Anisotropic chiral Rabi model with a Kerr term: bounds on ⟨b†b⟩

A doublet (σz = ±1, σ₊ = σ₋† = |↑⟩⟨↓|) couples to untruncated oscillators a and b. In units of a's quantum,
H = a†a + 1.25b†b + 2.5σz + 0.1a†²a² + 0.2(aσ₊ + a†σ₋) + (b†σ₊ + bσ₋).
Enclose ⟨b†b⟩ in the lowest of the states that H connects to |0,0,↓⟩ (no quanta in a, none in b).

Bounds are rounded outwards (lower ones down, upper ones up), and pivots are rounded down. Widths come from the printed numbers.

aσ₊ annihilates |0,0,↓⟩, and b†σ₊ and a†σ₋ alternately generate |0,0,↓⟩, |0,1,↑⟩, |1,1,↓⟩, |1,2,↑⟩, |2,2,↓⟩, …. In this chain d(n) = ⟨n|H|n⟩ and β(n) = ⟨n−1|H|n⟩², counting sites from 0.
|j,j,↓⟩: d(2j) = j + 1.25j − 2.5 + 0.1j(j−1) = 0.1j² + 2.15j − 2.5, β(2j) = 0.04j.
|j,j+1,↑⟩: d(2j+1) = j + 1.25(j+1) + 2.5 + 0.1j(j−1) = 0.1j² + 2.15j + 3.75, β(2j+1) = j+1.
Thus d = −2.5, 3.75, −0.25, 6, 2.2, 8.45, 4.85, 11.1, … and β = 0, 1, 0.04, 2, 0.08, 3, 0.12, 4, ….

The lowest state is a trial state for H + εb†b, whose lowest level therefore obeys E(ε) ≤ E(0) + ε⟨b†b⟩. So E(0) is needed from above, and E(±ε) from below. The state ψ = (200, −31, 3) has Σψ² = 40970 and Σdψ² = −100000 + 3603.75 − 2.25 = −96398.5, and the links subtract 2(6200√1 + 93√0.04) ≥ 12437.2, so ⟨H⟩ ≤ (−96398.5 − 12437.2)/40970 ≤ −2.6564. Its own value of b†b, (961 + 9)/40970 ≈ 0.0237, is no bound.

For ε = 0.05, d(2j) = 0.1j² + 2.2j − 2.5 and d(2j+1) = 0.1j² + 2.2j + 3.8. For any weight q > 0, a link can lower the energy by at most qψ(n)² + (β/q)ψ(n−1)², by a completed square. So H ≥ diag R, with R(n) = d(n) − q(n) − β(n+1)/q(n+1) and q(0) = 0. The weights q(2j) = 2j and q(2j+1) = 3.2(j+1) give
R(2j) = 0.1j² + 2.2j − 2.5 − 2j − 0.3125 = 0.1j² + 0.2j − 2.8125,
R(2j+1) = 0.1j² + 2.2j + 3.8 − 3.2(j+1) − 0.02 = 0.1j² − j + 0.58.
Beyond site 3, R(n) ≥ R(4) = −2.0125 ≥ x = −2.6555, so there the pivots of H − x, eliminated inwards by p(n) = d(n) − x − β(n+1)/p(n+1), are at least q(n). From q(4) = 4, rounding down:
p(3): 8.7555 − 0.08/4 → 8.7355
p(2): 2.4555 − 2/8.7355 → 2.2265
p(1): 6.4555 − 0.04/2.2265 → 6.4375
p(0): 0.1555 − 1/6.4375 → 0.0001
All are positive, so E(0.05) ≥ −2.6555.

For ε = −0.05, d(2j) = 0.1j² + 2.1j − 2.5 and d(2j+1) = 0.1j² + 2.1j + 3.7. The same q gives R(2j) = 0.1j² + 0.1j − 2.8125 and R(2j+1) = 0.1j² − 1.1j + 0.48. Beyond site 3, R(n) ≥ R(11) = −2.52 ≥ x = −2.6579, and from q(4) = 4:
p(3): 8.5579 − 0.08/4 → 8.5379
p(2): 2.3579 − 2/8.5379 → 2.1236
p(1): 6.3579 − 0.04/2.1236 → 6.339
p(0): 0.1579 − 1/6.339 → 0.0001
So E(−0.05) ≥ −2.6579.

Hence ⟨b†b⟩ ≥ (−2.6555 + 2.6564)/0.05 = 0.018 and ⟨b†b⟩ ≤ (−2.6564 + 2.6579)/0.05 = 0.03. With more digits in the energies, and ⟨b†b⟩ ≈ 0.0241 as the scale:
last site kept | ε | lower | upper | width/⟨b†b⟩
1 | ±0.1 | 0.01 | 2.14 | 88
1 | ±0.01 | −0.024 | 0.072 | 4.0
1 | ±0.001 | −0.46 | 0.51 | 40
3 | ±0.1 | 0.02 | 2.14 | 88
3 | ±0.01 | 0.024078 | 0.024175 | 0.0040
3 | ±0.001 | 0.02401 | 0.02424 | 0.0095
5 | ±0.1 | 0.02 | 2.14 | 88
5 | ±0.01 | 0.024089 | 0.024165 | 0.0032
5 | ±0.001 | 0.0241228 | 0.0241306 | 3.2e-4

The curvature −E″(0) ≈ 0.0075 adds about 0.0075|ε| to the width at small ε, while errors in the energies are divided by |ε|. From the row with last site 5 and ε = ±0.001, 0.0241228 ≤ ⟨b†b⟩ ≤ 0.0241306.